Slowest relaxation of a stirred mixture of 4 species

N particles react by
2A ⇌ 2C, k = 1 forward, 1 back
A + B ⇌ A + D, k = 2 forward, 1 back
A + B ⇌ 2B, k = 1 forward, 1 back
A + C ⇌ B + C, k = 1 forward, 1 back
A + C ⇌ 2D, k = 4 forward, 1 back
A + D ⇌ B + C, k = 1 forward, 2 back
2B ⇌ 2D, k = 4 forward, 1 back
at rates k·nn′/N, or k·n(n − 1)/N for like reactants. Bound the master equation's least nonzero decay rate Δ, over all compositions, as N → ∞.

All bounds are rounded outwards (lower ones down, upper ones up). The percentage width comes from the printed bounds.

Write dp/dt = −Hp/N. Detailed balance holds at A:B:C:D = 1:1:1:2, so H is similar to a sum of positive terms hᵢⱼ, one for each pair of particles. Two particles: H = [[2,−2], [−2,2]] on AA,CC; H = [[3,0,−1,−2,0,0], [0,5,0,0,−1,−2], [−2,0,2,0,−2,0], [−1,0,0,10,0,−2], [0,−1,−1,0,3,0], [0,−4,0,−8,0,4]] on AB,AC,AD,BB,BC,DD; and H = 0 on any other pair. So a pair term has norm at most 12.408.

Upper bounds. The fractions obey a′ = −2a² − ab − 5ac − ad + b² + 3bc + 2c² + d², b′ = −ab + ac + 2ad − 9b² − 3bc + 2d², c′ = 2a² − 4ac + ad − 2bc − 2c² + d², d′ = 2ab + 8ac − 2ad + 8b² + 2bc − 4d². Near an equilibrium, linear observables are eigenfunctions up to an error of order 1/√N, so each nonzero eigenvalue x of the linearized dynamics is at least Δ. Its matrix is minus the Jacobian. For example, by composition A:B:C:D,
1:1:1:2 has [[12,−4,−2,−3], [−4,22,2,−10], [−2,2,10,−5], [−6,−20,−10,18]]/5, x(25x³ − 310x² + 1104x − 1188) = 0, so Δ ≤ 2.1409.

Lower bounds. H² sums products of pair terms that coincide (≥ 0), share one particle (T) or are disjoint (R ≥ 0). If T + tR ≥ κH for n particles and some fixed t, averaging over the n-subsets of N particles gives T + tR(n − 3)/(N − 3) ≥ κH(N − 2)/(n − 2). For large N the left side is at most H², so Δ ≥ κ/(n − 2).

Lower bounds on Δ as n grows. Knabe's version uses only the n-particle gap ε and the pair term's norm, and the other columns are κ/(n − 2):
n | largest matrix | gap ε of H ≥ | Knabe (ε − 12.408)/(n − 2) | t = 0 | t = 1 | t = 100 | seconds
3 | 20 | 0.9024 | none | fails (≈ −3.6) | fails (≈ −3.6) | fails (≈ −3.6) | 0.02
4 | 35 | 2.622 | none | fails (≈ −1.9) | fails (≈ −0.94) | 0.280 | 0.03
5 | 56 | 5.045 | none | fails (≈ −0.58) | 0.289 | 2.100 | 0.04
7 | 120 | 11.16 | none | 0.267 | 1.24 | 2.125 | 0.08
10 | 286 | 18 | 0.699 | 0.691 | 1.63 | 2.1326 | 0.4

So 2.1326 ≤ Δ ≤ 2.1409, a width of 0.39% of the upper bound. A worst state (uncertified) at n = 10, t = 100 has mean composition 19:20:25:36%, against 20:20:20:40% for the best equilibrium above.